Raising a lower bound a few operators at a time: the π electrons of vinyl chloride with its C2–Cl bond stretched to 2.05 Å

Vinyl chloride (C₂H₃Cl, SMILES C=CCl, with its heavy atoms numbered from the left), with its C2–Cl bond stretched from 1.72 to 2.05 Å. Bond lengths in Å: C1–C2 1.32. We keep 4 electrons in 3 delocalized RHF/cc-pVDZ orbitals, named by their main parts, and freeze the other 28. Filled in the mean field: 1 = p(C1) + p(C2) + p(Cl), 2 = p(C1) + p(C2) − p(Cl). Empty: 3 = p(C1) − p(C2).

Let a_p and b_p remove an up and a down electron from orbital p, and E_pq = a_p†a_q + b_p†b_q. Then H = Σ h_pq E_pq + ½ Σ (pq|rs) (E_pq E_rs − δ_qr E_ps) is defined by these rounded integrals, with h_pq = h_qp and (pq|rs) = (qp|rs) = (rs|pq). Any others are set to zero. That can drop small repulsion integrals, apart from their mean field, which we add to h. With that and the rounding, this H is only a model of the active space. Energies are in millihartree.
h11 = −1380, h22 = −1290, h33 = −992, h12 = 29, h13 = 46, h23 = 59
(11|11) = 367, (11|22) = 337, (11|33) = 305, (22|22) = 350, (22|33) = 371, (33|33) = 501
(12|12) = 134, (13|13) = 52, (23|23) = 90
(11|12) = −50, (11|13) = −13, (11|23) = −34, (22|12) = 20, (22|13) = −5, (22|23) = −5, (33|12) = 125, (33|13) = −17, (33|23) = 16
(12|13) = −14, (12|23) = 23, (13|23) = 63

E₀ is the lowest energy of this finite-basis H for N↑ = 2 up and N↓ = 2 down electrons. Write u_p = a_p†a_p and d_p = b_p†b_p for the occupations. ⟨H⟩ is linear in the moments, the expectation values of normal-ordered products, which make up the reduced density matrices (RDMs). As H is real, we can take the state to be real, so that a product and its adjoint have the same moment. We also average every state over exchanging up and down, so that ⟨d1⟩ = ⟨u1⟩ and so on. Minimizing ⟨H⟩ over all values of the moments that meet a chosen set of necessary conditions is a semidefinite program, and gives a lower bound (the variational 2-RDM method, or bootstrap).

The N-representability conditions that we impose are:
- Sum rules: ⟨(N↑ − 2)X⟩ = ⟨(N↓ − 2)X⟩ = 0, where X is 1, a_p†a_q or b_p†b_q.
- Box bounds: a product of occupations has a moment between 0 and 1, and any other moment is within ±0.5.
- ⟨A†A⟩ ≥ 0 for each single operator A that is a product of one or two creators or annihilators.
- The square O†O has ⟨O†O⟩ ≥ 0 for every real combination O of the operators in a chosen basis, so that their moment matrix ⟨A†B⟩ is positive semidefinite. It has a block for each way of changing N↑ and N↓, up to exchanging them: a†a (with b†b and 1), a†b, aa, ba, a†a†, a†b†, a and a†. Complete blocks give the P (pair), Q (hole pair) and G (particle–hole) conditions. With only two holes, Q alone would already be exact.

This H is small enough to diagonalize, so we do that first. To make a trial state, we take the main kets of the exact lowest state, and optimize and round their amplitudes. This trial state, which we don't normalize, gives an upper bound. In its kets, pq creates the singlet pair a_p†b_q† + a_q†b_p†, and pp creates a_p†b_p†.
ψ = 200|11 22⟩ − 28|11 33⟩ + 18|12 33⟩ − 13|22 33⟩
Its energy is U ≈ −3570.501, and its correlation energy, counted from its first ket, is 28. The orbitals hold 1.98, 1.95 and 0.08 electrons, each rounded separately. By the gap we mean U minus the lower bound, and by a gain or loss a rise or fall of the lower bound. We also solve with complete blocks beforehand, and use that bound and E₀ to judge our progress and decide when to stop.

We start with an empty basis. The bound is then −5137.

At each step we look for single operators or small groups that would rule out the current minimizer, and shortlist them, mainly by cheap estimates that use ψ. We try each candidate by solving again, and keep the one that raises the bound most per operator. Those that we show or work through are picked afterwards: the winner, and a sample that favours large gains and violations. Choices are made before rounding, and ties or very near ties are broken arbitrarily. Gains, losses and computed bounds follow from the rounded gaps, so a very small gain or loss shows as zero. Moments, matrix entries, weights and other diagnostics are each rounded from unrounded values, so they can disagree in the last digits, or show as zero when small. Numbers are computed in floating point unless they are called proved. Proved bounds are rounded outwards, and the windows between them come from the printed numbers, as do percentages. By the minimizer we mean the optimal moments, taken near their analytic centre if they aren't unique.

In tables, O combines the new operators, and perhaps some already in the basis, so that its square has a negative average at the minimizer.

Steps 1 to 3, showing only what we keep:
step | gap | add | O | ⟨O†O⟩ | in ψ | gain
1 | 1566 | a1†a2, d3 | a1†a2 + d3 | −1.0 | 0.01 | 341
2 | 1225 | b1†b2 | a1†a2 + b1†b2 | −1.0 | 0.04 | 134
3 | 1091 | a2†a1 | a2†a1 + b1†b2 | −1.0 | 0.06 | 134

The dual solution is a certificate: it writes ⟨H⟩ as the bound plus nonnegative terms, such as weighted squares. A term's slack is its value in ψ, so the slacks add up to the gap and show where the bound, or ψ, falls short. In a tight certificate, an operator's square can therefore have a large weight only if the operator nearly annihilates ψ. A certificate's split into squares isn't unique, so squares that we quote in different places can come from different splits.

Step 4. The gap is 957. We try 22 candidates, and show 6.
Terms with most slack, taking at most one from each block: 252(0.5 + ⟨a1†b3†b2a3⟩) has 126; 252(0.5 + ⟨a1†b2†b3a3⟩) has 104; 180(0.5 + ⟨a2†b3†b2a3⟩) has 90.
The off-diagonal moments that lower the minimizer's energy most, relative to ψ, are ⟨a1†b3†b2a3⟩ = −0.5 (0.00 in ψ; coefficient 252 in ⟨H⟩, counting every term with this moment), ⟨a1†b2†b3a3⟩ = −0.5 (−0.09 in ψ; coefficient 252 in ⟨H⟩) and ⟨d1a1†a2⟩ = 0.5 (−0.01 in ψ; coefficient −200 in ⟨H⟩).
add | O | ⟨O†O⟩ | in ψ | gain
a2†a3, d2, b2†b3 | a2†a3 + 0.9 b2†b3 + 0.4 d2 | −1.3 | 0.20 | 410
a3†a1 | b1†b2 + d3 − 0.7 a3†a1 | −0.91 | 0.49 | 67
d1 | a1†a2 − 0.4 d1 | −0.24 | 0.18 | 127
b1†b3 | a1†a2 − b1†b3 | −1.0 | 0.02 | 56
d2 | a1†a2 + 0.4 d2 | −0.24 | 0.16 | 132
a1†b2, a3†b3 | a1†b2 − a3†b3 | −1.0 | <0.01 | 126
We keep a2†a3, d2 and b2†b3. The new certificate has d2 in the square of a1†a2 + 0.69 a2†a1 + 0.41 d3 + 0.18 d2 + …, with weight 461.

Step 5. The gap is 547. We try 22 candidates, and show 7.
Terms with most slack: 252(0.5 + ⟨a1†b3†b2a3⟩) has 126; 252(0.5 + ⟨a1†b2†b3a3⟩) has 104; 180(0.5 + ⟨a2†b2†b3a3⟩) has 66.
Off the diagonal, the energy is lowered most by ⟨a1†b3†b2a3⟩ = −0.5 (0.00 in ψ; coefficient 252 in ⟨H⟩), ⟨a1†b2†b3a3⟩ = −0.5 (−0.09 in ψ; coefficient 252 in ⟨H⟩), ⟨d1a2†a3⟩ = 0.5 (0.00 in ψ; coefficient −136 in ⟨H⟩) and ⟨a2†b2†b3a3⟩ = −0.5 (−0.13 in ψ; coefficient 180 in ⟨H⟩).
The minimizer has ⟨a1†b3†b2a3⟩ = −0.5 (0.00 in ψ; coefficient 252 in ⟨H⟩), ⟨u2⟩ = 0.95, ⟨u3⟩ = 0.09, ⟨u1d2⟩ = 0.91 and ⟨u3d3⟩ = 0. For O = a1†b2 − 0.9 a3†b3,
⟨O†O⟩ = [⟨u2⟩ − ⟨u1d2⟩] + 0.81[⟨u3⟩ − ⟨u3d3⟩] + 1.8⟨a1†b3†b2a3⟩ = 0.04 + 0.07 − 0.90 = −0.79, against 0.004 in ψ.
Adding a1†b2 and a3†b3 would constrain ⟨a1†b3†b2a3⟩, whose box-bound term has slack 126. They gain 95.
Other candidates:
add | O | ⟨O†O⟩ | in ψ | gain
a1†a3 | a1†a3 − 0.7 b1†b2 + 0.7 b2†b3 | −1.3 | 0.03 | 178
a3†a1 | b1†b2 − b2†b3 − 0.8 a3†a1 | −0.93 | 0.52 | 118
d1 | a2†a3 − 0.8 d1 + 0.6 d2 | −0.86 | 0.086 | 41
b1†b3 | b1†b3 − 0.7 a1†a2 − 0.7 a2†a1 | −1.3 | 0.03 | 189
b3a2, b1a3 | b3a2 + b1a3 | −0.82 | 0.038 | 61
a2†b3†, a3†b1† | a2†b3† + a3†b1† | −0.91 | 0 | 105
We keep b1†b3. Since b1†b3 puts an electron into the nearly full orbital 1, it nearly annihilates ψ, and its square averages to only 0.012 there. The new certificate has b1†b3 in the square of b1†b3 + 0.72 a2†a3 + 0.6 b2†b3 − 0.27 d3 + …, with weight 176, and its cross terms with b1†b3 supply all of the coefficient 252 of ⟨a1†b3†b2a3⟩ in ⟨H⟩.

Step 6. The gap is 358. We try 22 candidates, and show 9.
(a) The minimizer has ⟨d3a1†a3⟩ = 0.5 (0.00 in ψ; coefficient −68 in ⟨H⟩), ⟨u1⟩ = 0.98, ⟨u3⟩ = 0.07, ⟨u1u3⟩ = 0.05, ⟨a1†a3⟩ = 0.10, ⟨a1†b3†b1a3⟩ = −0.5 and ⟨a1†b1†b3a3⟩ = −0.5. For O = a1†a3 − d3 + 0.5 a3†a1 + 0.5 b3†b1,
⟨O†O⟩ = [⟨u3⟩ − ⟨u1u3⟩] + ⟨u3⟩ + 0.5[⟨u1⟩ − ⟨u1u3⟩] − 3⟨d3a1†a3⟩ + ⟨a1†b1†b3a3⟩ − ⟨a1†a3⟩ + 0.5⟨a1†b3†b1a3⟩ = 0.56 (diagonal) − 2.35 (cross terms) = −1.79, against 0.47 in ψ.
Adding a1†a3, a3†a1 and b3†b1 would constrain ⟨a1†b2†b3a3⟩, ⟨a1†b3†b1a3⟩, ⟨a1†b1†b3a3⟩, ⟨d2a1†a3⟩ and ⟨d3a1†a3⟩, whose box-bound terms have slack 104 + 52 + 46 + 16 + 8 = 226. They gain 219, and separately they gain 72, 140 and 72.
(b) The minimizer has ⟨a1†b2†b3a3⟩ = −0.5 (−0.09 in ψ; coefficient 252 in ⟨H⟩), ⟨a2†b2†b3a3⟩ = −0.5 (−0.13 in ψ; coefficient 180 in ⟨H⟩), ⟨u2⟩ = 0.95, ⟨u2u3⟩ = 0.02 and ⟨u3a1†a2⟩ = −0.01. For O = b1†b3 + 0.9 b2†b3 + 0.8 a3†a2,
⟨O†O⟩ = [⟨u3⟩ − ⟨u1u3⟩] + 0.81[⟨u3⟩ − ⟨u2u3⟩] + 0.64[⟨u2⟩ − ⟨u2u3⟩] − 1.8⟨u3a1†a2⟩ + 1.6⟨a1†b2†b3a3⟩ + 1.44⟨a2†b2†b3a3⟩ = 0.02 + 0.04 + 0.60 + 0.02 − 0.80 − 0.72 = −0.84, against 0.35 in ψ.
Adding a3†a2 would constrain ⟨a1†b2†b3a3⟩ and ⟨a2†b2†b3a3⟩, whose box-bound terms have slack 104 + 66 = 170. It gains 158.
Gains from other candidates: a1†a3 → 72; a3†a1 → 140; b3†b2 → 62; a1†b3 and a3†b2 → 90; a2†b3 and a3†b1 → 69; b3a1, b1a3 and b3a3 → 51; a2†b1† and a3†b3† → 92.
We keep a3†a2. The new certificate has a3†a2 in the square of b1†b3 + 0.71 b2†b3 + 0.55 a2†a3 + 0.45 a3†a2 + …, with weight 278, and its cross terms with a3†a2 supply all of the coefficient 252 of ⟨a1†b2†b3a3⟩ in ⟨H⟩.

Step 7. The gap is 199.8. We try 22 candidates, and show 8.
Terms with most slack: 104(0.5 + ⟨a1†b3†b1a3⟩) has 52; 104(0.5 + ⟨a1†b1†b3a3⟩) has 46.
Off the diagonal, the energy is lowered most by ⟨d1a2†a3⟩ = 0.5 (0.00 in ψ; coefficient −136 in ⟨H⟩), ⟨a1†b3†b1a3⟩ = −0.5 (0.00 in ψ; coefficient 104 in ⟨H⟩), ⟨a1†b1†b3a3⟩ = −0.5 (−0.06 in ψ; coefficient 104 in ⟨H⟩) and ⟨a1†b2†b3a3⟩ = −0.23 (−0.09 in ψ; coefficient 252 in ⟨H⟩).
The minimizer has ⟨d2a2†a3⟩ = −0.17 (0.00 in ψ; coefficient −20 in ⟨H⟩), ⟨u2u3⟩ = 0.064 (0.01 in ψ), ⟨a2†a3⟩ = 0.17 (0.00 in ψ; coefficient 236 in ⟨H⟩), ⟨u2⟩ = 0.93, ⟨u3⟩ = 0.136, ⟨d3a2†a3⟩ = 0.014 and ⟨a2†b2†b3a3⟩ = −0.204. For O = a2†a3 − 0.5 d3 + 0.3 b3†b2 + 0.2 d2,
⟨O†O⟩ = [⟨u3⟩ − ⟨u2u3⟩] + 0.25⟨u3⟩ + 0.09[⟨u2⟩ − ⟨u2u3⟩] + 0.04⟨u2⟩ − ⟨d3a2†a3⟩ + 0.6⟨a2†b2†b3a3⟩ + 0.4⟨d2a2†a3⟩ − 0.3⟨a2†a3⟩ − 0.2⟨u2u3⟩ = 0.221 (diagonal) − 0.268 (cross terms) = −0.047, against 0.079 in ψ.
Adding b3†b2 gains 5.1.
Other candidates:
add | O | ⟨O†O⟩ | in ψ | gain
a1†a3 | a1†a3 + b1†b3 | −0.87 | 0.024 | 70.1
u2 | b1†b3 + 0.8 u2 − 0.6 d2 | −0.69 | 0.058 | 64.2
a3†a1 | b1†b3 + 0.8 a3†a1 − 0.8 d3 | −0.74 | 0.55 | 72.7
u3 | b1†b3 − 0.9 u3 | −0.73 | 0.043 | 16.8
d1 | a2†a3 − 0.8 d1 + 0.6 d2 | −0.83 | 0.086 | 42.3
a1†b1, a3†b3 | a1†b1 − 0.9 a3†b3 | −0.73 | 0.008 | 40.2
a1†b3†, a3†b1† | a1†b3† + a3†b1† | −0.87 | 0 | 43.4
We keep a3†a1. The new certificate has a3†a1 in the square of b1†b3 + 0.76 a2†a3 + 0.73 b2†b3 + 0.47 a3†a1 + …, with weight 112, and its cross terms with a3†a1 supply all of the coefficient 104 of ⟨a1†b1†b3a3⟩ in ⟨H⟩.

Step 8. The gap is 127.1. We try 22 candidates, and show 11.
Off the diagonal, the energy is lowered most by ⟨d1a2†a3⟩ = 0.5 (0.00 in ψ; coefficient −136 in ⟨H⟩), ⟨a1†b3†b1a3⟩ = −0.5 (0.00 in ψ; coefficient 104 in ⟨H⟩), ⟨a2†b2†b3a3⟩ = −0.27 (−0.13 in ψ; coefficient 180 in ⟨H⟩) and ⟨d3a1†a2⟩ = −0.05 (−0.02 in ψ; coefficient 500 in ⟨H⟩).
The minimizer has ⟨d2a1†a3⟩ = −0.42 (0.00 in ψ; coefficient −20 in ⟨H⟩), ⟨u1⟩ = 0.96, ⟨u2⟩ = 0.89, ⟨u3⟩ = 0.15, ⟨u1d2⟩ = 0.85, ⟨u2d3⟩ = 0.15 and ⟨a1†a3⟩ = 0.03. For O = a2†b1† + 0.9 a2†b3†,
⟨O†O⟩ = [1 − ⟨u1⟩ − ⟨u2⟩ + ⟨u1d2⟩] + 0.81[1 − ⟨u2⟩ − ⟨u3⟩ + ⟨u2d3⟩] + 1.8[⟨d2a1†a3⟩ − ⟨a1†a3⟩] = 0.00 + 0.09 − 0.81 = −0.72, against 0.008 in ψ.
Adding a2†b1† and a2†b3† gains 11.3.
Other candidates:
add | O | ⟨O†O⟩ | in ψ | gain
u1 | b2†b3 − 0.5 u1 + 0.3 a3†a2 | −0.29 | 0.28 | 61.0
a1†a3 | a1†a3 + b1†b3 | −0.91 | 0.024 | 67.1
u2 | b1†b3 + 0.7 u2 − 0.5 d2 | −0.46 | 0.056 | 60.8
d1 | a2†a3 − 0.8 d1 + 0.6 d2 | −0.70 | 0.086 | 54.8
a1†b1, a3†b3 | a1†b1 − 0.9 a3†b3 | −0.73 | 0.008 | 42.0
b3a1, b1a3 | b3a1 + b1a3 | −0.69 | 0.053 | 32.8
b3a1, b1a3, b3a3 | b3a1 + b1a3 − 0.9 b3a3 | −1.6 | 0.08 | 51.4
a1†b3†, a2†b1†, a3†b1† | a3†b1† + 0.8 a1†b3† − 0.6 a2†b1† | −1.1 | <0.01 | 69.1
a1†b3†, a3†b1† | a1†b3† + a3†b1† | −0.91 | 0 | 46.7
a1†b3†, a3†b1†, a3†b3† | a1†b3† + a3†b1† − 0.3 a3†b3† | −1.1 | 0.09 | 54.3
We keep a1†a3. Since a1†a3 puts an electron into the nearly full orbital 1, it nearly annihilates ψ, and its square averages to only 0.012 there. The new certificate has a1†a3 in the square of b1†b3 − 0.84 b1†b2 + 0.7 a1†a3 + 0.68 b2†b3 + …, with weight 74, and its cross terms with a1†a3 supply all of the coefficient 104 of ⟨a1†b3†b1a3⟩ in ⟨H⟩.

If a square averages to −v at the minimizer, forcing it up to zero should raise the bound by about kv²/2, where k is its stiffness. A new operator often gains more than that, since it allows other squares too. One extra solve gives the stiffness of every square: 1/k = gᵀ(∇²Φ)⁻¹g, where g is the gradient of that average with respect to the independent moments, and Φ = −μ Σ log det is the interior-point solver's barrier, summed over the blocks and scalar inequalities, at the central path's point with μ = gap/200. These estimates can be a poor guide, so we leave them out at steps where box bounds account for much of the gap, and out of a step's table, or its set of worked examples, if that has an estimate far above the gap.

Step 9. The gap is 60.0. We try 22 candidates, and show 9.
Terms with most slack: the square of a1†a2 + 0.8 a2†a1 + 0.64 a2†a3 + 0.51 d3 + … with weight 274 has 40.
(a) The minimizer has ⟨d1a2†a3⟩ = 0.5 (0.00 in ψ; coefficient −136 in ⟨H⟩), ⟨u1⟩ = 0.96, ⟨u2⟩ = 0.91, ⟨u3⟩ = 0.14, ⟨u2u3⟩ = 0.04, ⟨u1a2†a3⟩ = 0.16 and ⟨a2†b2†b3a3⟩ = −0.24. For O = b2†b3 − 0.5 u1 + 0.3 a3†a2,
⟨O†O⟩ = [⟨u3⟩ − ⟨u2u3⟩] + 0.25⟨u1⟩ + 0.09[⟨u2⟩ − ⟨u2u3⟩] − ⟨d1a2†a3⟩ + 0.6⟨a2†b2†b3a3⟩ − 0.3⟨u1a2†a3⟩ = 0.10 + 0.24 + 0.08 − 0.50 − 0.14 − 0.05 = −0.27, against 0.28 in ψ.
Adding u1 would give the enlarged matrix the lowest eigenvalue −0.41, whose eigenvector's square has stiffness 1200, which suggests a gain of 101, except that a gain can't exceed the gap. It gains 48.5.
(b) The minimizer has ⟨u1u2⟩ = 0.86 and ⟨d2a2†a3⟩ = −0.16. For O = a2†a3 − 0.8 d1 + 0.6 d2,
⟨O†O⟩ = [⟨u3⟩ − ⟨u2u3⟩] + 0.64⟨u1⟩ + 0.36⟨u2⟩ − 1.6⟨d1a2†a3⟩ + 1.2⟨d2a2†a3⟩ − 0.96⟨u1u2⟩ = 0.10 + 0.61 + 0.33 − 0.80 − 0.19 − 0.83 = −0.78, against 0.086 in ψ.
Adding d1 would give eigenvalue −0.58 and stiffness 450, so we expect 76, except that a gain can't exceed the gap. It gains 41.7.
(c) The minimizer has ⟨u1d2⟩ = 0.86, ⟨u1d3⟩ = 0.14 and ⟨a2†a3⟩ = 0.16. For O = a1†b3 + 0.9 a1†b2,
⟨O†O⟩ = [⟨u3⟩ − ⟨u1d3⟩] + 0.81[⟨u2⟩ − ⟨u1d2⟩] + 1.8[⟨a2†a3⟩ − ⟨d1a2†a3⟩] = 0.00 + 0.04 − 0.61 = −0.57, against 0.015 in ψ.
Adding a1†b2 and a1†b3 would give eigenvalue −0.32 and stiffness 1800, so we expect 92, except that a gain can't exceed the gap. They gain 23.0.
Gains from other candidates: u2 → 46.2; u3 → 8.0; b1a2, b1a3 and b3a3 → 8.5; a2†b1† and a3†b1† → 23.1; a2†b2†, a2†b3† and a3†b2† → 19.6; a2†b2†, a2†b3† and a3†b3† → 24.8.
We keep u1. To see why d2 and u1 go together, note that d2|11 22⟩ = u1|11 22⟩. So this ket of ψ is annihilated by d2 − u1. Its square averages to 0.023 in ψ, against 1.0 for d2 alone. The new certificate has u1 in the square of d3 + 0.89 b1†b2 + 0.62 a2†a1 + 0.54 b2†b3 − 0.32 u1 + 0.31 d2 + …, with weight 214, and its cross terms with u1 supply −74 of the coefficient −136 of ⟨d1a2†a3⟩ in ⟨H⟩.

Step 10. The gap is 11.48. We try 22 candidates, and show 9.
Off the diagonal, the energy is lowered most by ⟨a1†b2†b3a3⟩ = −0.121 (−0.087 in ψ; coefficient 252 in ⟨H⟩), ⟨a1†b1†b3a3⟩ = −0.12 (−0.06 in ψ; coefficient 104 in ⟨H⟩) and ⟨u3a1†a2⟩ = −0.039 (−0.018 in ψ; coefficient 248 in ⟨H⟩).
add | lowest eigenvector of the enlarged matrix | eigenvalue −v | eigenvector's square in ψ | k | kv²/2 | gain
1 | 0.5 b1†b2 + 0.4 a2†a1 − 0.3 u1 + 0.5 + … | −0.010 | 0.0004 | 87000 | 4.4 | 6.33
u3 | 0.5 a1†a2 + 0.5 b1†b2 + 0.5 u3 + 0.3 d3 + … | −0.024 | 0.0039 | 14000 | 4.0 | 7.13
d1 | 0.5 b1†b2 + 0.5 d3 + 0.4 d1 + 0.4 a2†a1 + … | −0.011 | 0.0003 | 51000 | 3.1 | 6.33
b3†b1 | 0.7 b2†b3 + 0.5 b1†b3 + 0.4 a1†a3 + 0.08 b3†b1 + … | −0.0037 | 0.010 | 130000 | 0.89 | 1.21
a2†b3, a3†b1, a3†b2 | a2†b3 − 0.2 a3†b2 − 0.1 a3†b1 | −0.045 | 0.0030 | 7500 | 7.6 | 4.29
a2†b3, a3†b2 | a2†b3 − 0.2 a3†b2 | −0.029 | 0.0090 | 8100 | 3.4 | 2.60
b1a2, b2a2, b3a3 | b3a3 + 0.2 b2a2 + 0.1 b1a2 | −0.044 | 0.014 | 7500 | 7.3 | 4.20
a1†b1†, a2†b2†, a3†b3† | 0.8 a2†b2† + 0.6 a1†b1† + 0.2 a3†b3† | −0.044 | 0.0049 | 2900 | 2.8 | 4.50
a2†b2†, a3†b3† | a2†b2† + 0.2 a3†b3† | −0.030 | 0.0019 | 7600 | 3.4 | 2.68
We keep u3, which counts the up electrons in p(C1) − p(C2). The new certificate has u3 in the square of a2†a1 + a1†a2 + 0.89 b1†b2 + 0.82 u3 + …, with weight 149, and its cross terms with u3 supply 220 of the coefficient 500 of ⟨d3a1†a2⟩ in ⟨H⟩.

Step 11. The gap is 4.35. We try 22 candidates, and show 6.
Terms with most slack: the square of b2†b3 + 0.74 b1†b3 + 0.24 a2†a3 + 0.24 a3†a2 + … with weight 365 has 1.9.
add | eigenvector | −v | in ψ | k | kv²/2 | gain
b2†b1 | 0.5 d3 + 0.4 a1†a2 + 0.4 b1†b2 + 0.4 b2†b1 + … | −0.0045 | 0.00028 | 260000 | 2.6 | 1.84
a2†b3, a3†b1, a3†b2 | a2†b3 − 0.2 a3†b2 − 0.09 a3†b1 | −0.036 | 0.0010 | 5200 | 3.4 | 0.94
b2a1, b2a2, b3a3 | b3a3 + 0.2 b2a2 + 0.09 b2a1 | −0.036 | 0.012 | 3800 | 2.5 | 0.86
b1a2, b2a2, b3a3 | b3a3 + 0.2 b2a2 + 0.09 b1a2 | −0.036 | 0.012 | 3800 | 2.5 | 0.86
a1†b1†, a2†b2†, a3†b3† | 0.8 a2†b2† + 0.6 a1†b1† + 0.2 a3†b3† | −0.044 | 0.0015 | 3500 | 3.4 | 1.54
a2†b2†, a3†b3† | a2†b2† + 0.2 a3†b3† | −0.028 | 0.0011 | 5900 | 2.3 | 0.73
We keep b2†b1.

Step 12. The gap is 2.511. We try 22 candidates, and show 10.
add | eigenvector | −v | in ψ | k | kv²/2 | gain
1 | 0.5 b1†b2 − 0.4 a1†a2 − 0.3 u1 + 0.6 + … | −0.0014 | 0.00047 | 20000 | 0.020 | 0.024
b3†b1, b3†b2 | 0.6 a2†a3 + 0.6 b2†b3 + 0.4 a1†a3 + 0.4 b1†b3 + … | −0.0083 | 0.00042 | 47000 | 1.6 | 1.310
b3†b2 | 0.7 b2†b3 + 0.5 a2†a3 + 0.5 b1†b3 + 0.09 b3†b2 + … | −0.0036 | 0.0029 | 94000 | 0.61 | 0.935
a1†b3, a2†b3, a3†b2 | 0.8 a2†b3 + 0.5 a1†b3 − 0.2 a3†b2 | −0.031 | 0.012 | 4800 | 2.3 | 0.804
a1†b3, a3†b2 | a1†b3 − 0.1 a3†b2 | −0.0085 | 0.0041 | 14000 | 0.51 | 0.225
a2†b3, a3†b2 | a2†b3 − 0.2 a3†b2 | −0.024 | 0.0079 | 7400 | 2.1 | 0.606
b2a2, b3a3 | b3a3 + 0.2 b2a2 | −0.023 | 0.020 | 5400 | 1.4 | 0.575
a1†b2†, a3†b3† | a1†b2† + 0.1 a3†b3† | −0.0087 | 0.00005 | 28000 | 1.1 | 0.407
a2†b1†, a3†b3† | a2†b1† + 0.1 a3†b3† | −0.0087 | 0.00005 | 28000 | 1.1 | 0.407
a2†b2†, a3†b3† | a2†b2† + 0.2 a3†b3† | −0.024 | 0.0004 | 7300 | 2.1 | 0.615
We keep b3†b2. Note that a2†a3|11 33⟩ = b3†b2|11 22⟩. These kets have amplitudes −28 and 200 in ψ, so they cancel in a2†a3 + 0.14 b3†b2. Its square averages to 0.0078 in ψ, against 0.027 for a2†a3 alone.

Step 13. The gap is 1.576. We try 22 candidates, and show 6.
Terms with most slack: the square of b2†b3 + 0.93 b1†b3 + 0.33 a2†a3 + 0.24 a3†a2 + … with weight 329 has 0.49; the square of a2†b2† with weight 12 has 0.22; the square of a2†b3 with weight 7.4 has 0.20.
add | eigenvector | −v | in ψ | k | kv²/2 | gain
d1 | 0.5 d1 + 0.4 b1†b2 − 0.4 a1†a2 − 0.4 u1 + … | −0.0024 | 0.00056 | 6000 | 0.017 | 0.021
b3†b1 | 0.5 a2†a3 + 0.5 b2†b3 + 0.4 a1†a3 + 0.08 b3†b1 + … | −0.0023 | 0.00022 | 190000 | 0.50 | 0.375
a2†b3, a3†b2 | a2†b3 − 0.1 a3†b2 | −0.021 | 0.0077 | 9000 | 2.0 | 0.552
b1a2, b2a2, b3a3 | b3a3 + 0.1 b2a2 + 0.09 b1a2 | −0.029 | 0.012 | 6900 | 2.9 | 0.737
a1†b2†, a2†b2†, a3†b3† | 0.8 a2†b2† + 0.5 a1†b2† + 0.2 a3†b3† | −0.029 | 0.0001 | 7900 | 3.3 | 0.964
a2†b2†, a3†b3† | a2†b2† + 0.2 a3†b3† | −0.022 | 0.0002 | 9000 | 2.2 | 0.560
We keep b3†b1.

Step 14. The gap is 1.201. We try 22 candidates, and show 13.
(a) The minimizer has ⟨d1a1†a2⟩ = −0.0195 (−0.012 in ψ; coefficient −200 in ⟨H⟩), ⟨u1⟩ = 0.9867, ⟨u1u2⟩ = 0.9577, ⟨u1d1⟩ = 0.9734 and ⟨a1†b2†b1a2⟩ = 0.0033. For O = u1 − d1 − 0.7 a2†a1 + 0.7 b2†b1,
⟨O†O⟩ = 2⟨u1⟩ + 0.98[⟨u1⟩ − ⟨u1u2⟩] − 2⟨u1d1⟩ + 2.8⟨d1a1†a2⟩ − 0.98⟨a1†b2†b1a2⟩ = 1.9734 + 0.0284 − 1.9468 − 0.0546 − 0.0032 = −0.0028, against 0.00012 in ψ.
Adding d1 gains 0.020.
(b) The minimizer has ⟨u2d2⟩ = 0.942 (0.966 in ψ) and ⟨d2a1†a2⟩ = −0.019 (−0.006 in ψ; coefficient 80 in ⟨H⟩). For A = a2†b2†, B = a1†b2† and C = a3†b3†,
⟨A†A⟩ = 1 − 2⟨u2⟩ + ⟨u2d2⟩ = 0
⟨A†B⟩ = −⟨a1†a2⟩ + ⟨d2a1†a2⟩ = 0.001, ⟨B†B⟩ = 1 − ⟨u1⟩ − ⟨u2⟩ + ⟨u1d2⟩ = 0
⟨A†C⟩ = ⟨a2†b2†b3a3⟩ = −0.14, ⟨B†C⟩ = ⟨a1†b2†b3a3⟩ = −0.09, ⟨C†C⟩ = 1 − 2⟨u3⟩ + ⟨u3d3⟩ = 0.92
So O = A + 0.6B + 0.2C has ⟨O†O⟩ = −0.040, against less than 0.0001 in ψ.
Adding a1†b2†, a2†b2† and a3†b3† gains 0.982.
Gains from other candidates: the constant → 0.020; u2 → 0.020; a1†b3 and a3†b1 → 0.147; a2†b3, a3†b1 and a3†b2 → 0.822; a2†b3 and a3†b2 → 0.555; b2a1 and b3a3 → 0.185; b2a2 and b3a3 → 0.528; a1†b1† and a3†b3† → 0.152; a1†b2† and a3†b3† → 0.376; a2†b1† and a3†b3† → 0.376; a2†b2† and a3†b3† → 0.563.
We keep a1†b2†, a2†b2† and a3†b3†. Note that a2†b2†|11 33⟩ = a3†b3†|11 22⟩. These kets have amplitudes −28 and 200 in ψ, so they cancel in a2†b2† + 0.14 a3†b3†. Its square averages to 0 in ψ, against 0.019 for a2†b2† alone. The new certificate has a3†b3† in the square of a2†b2† + 0.62 a1†b2† + 0.2 a3†b3†, with weight 196, and its cross terms with a3†b3† supply 77 of the coefficient 180 of ⟨a2†b2†b3a3⟩ in ⟨H⟩.

With 19 operators added, the bound is −3570.720 and the gap is 0.219. We stop here, because little is left to gain in this way.

To judge what completing one block would gain, we can add up kv²/2 over the negative eigenvectors that it would have at the last minimizer:
block | lowest eigenvalue | Σ kv²/2 | gain
a†a | −0.0038 | 0.025 | 0.134
a†b | −0.0073 | 0.87 | 0.176
aa | 0.0003 | 0 | 0.000
ba | −0.0054 | 0.66 | 0.116
a†a† | 0 | 0 | 0.000
a†b† | −0.012 | 1.0 | 0.177
Completing every block, which gives all of P, Q and G, would leave a gap of 0.042. Adding the T1 and T2 conditions as well, ⟨O†O + OO†⟩ ≥ 0 for every cubic O, would leave 0.042.

To see which of the first 13 choices still matter, we take each out of the final basis in turn:
operators | gain when added | loss if removed now
a1†a2, d3 | 341 | 4.93
b1†b2 | 134 | 1.196
a2†a1 | 134 | 1.563
a2†a3, d2, b2†b3 | 410 | 269.9
b1†b3 | 189 | 48.3
a3†a2 | 158 | 0.833
a3†a1 | 72.7 | 0.390
a1†a3 | 67.1 | 48.3
u1 | 48.5 | 30.0
u3 | 7.13 | 0.098
b2†b1 | 1.84 | 1.547
b3†b2 | 0.935 | 0.835
b3†b1 | 0.375 | 0.393

Call an orbital full if it holds over 1.5 electrons in ψ, empty if under 0.5, and otherwise half-full. This is what the bound loses when a whole class of operators is taken out of the basis, leaving aside the constant and any linear operators:
takes electrons from | puts them into | operators | loss
full | full | 6 | 835
empty | full | 4 | 328
full | empty | 4 | 63.1
empty | empty | 2 | 69.4
– | full, full | 2 | 0.982
– | empty, empty | 1 | 0.975

The sum-of-squares certificate for the conditions that we chose, rounded to rational numbers and verified in exact arithmetic, proves E₀ ≥ −3570.721. These are some of its main squares:
weight | operator | slack
314 | a1†b2† − 0.08 a2†b2† + 0.08 a3†b3† | 0.003
309 | a1†a3 + 0.52 a2†a3 − 0.2 a1†a2 − 0.17 u3 + … | 0.049
283 | a2†b2† + 0.14 a3†b3† | 0.003
169 | b1†b3 + 0.35 a2†a3 − 0.18 u3 − 0.16 a1†a2 + … | 0.031
132 | d3 + 0.76 b1†b2 + 0.7 a1†a2 + 0.69 b2†b1 + … | 0.047
73 | a2†a3 + 0.65 b2†b3 − 0.26 a1†a2 − 0.21 u3 + … | 0.009
The operator a2†b2† − 1.5 a1†b2† puts an electron into the combination of orbitals φ2 − 1.5φ1 (where φ_p is orbital p), which already holds 1.00 up electrons. So its square averages to only 0.00002 in ψ, against 0.019 for a2†b2† alone.

With the trial state, we have proved −3570.721 ≤ E₀ ≤ −3570.501, a window of 0.220, or 0.79% of ψ's correlation energy. Our earlier diagonalization gave E₀ ≈ −3570.543, so the lower bound is off by 0.178 and the upper by 0.042.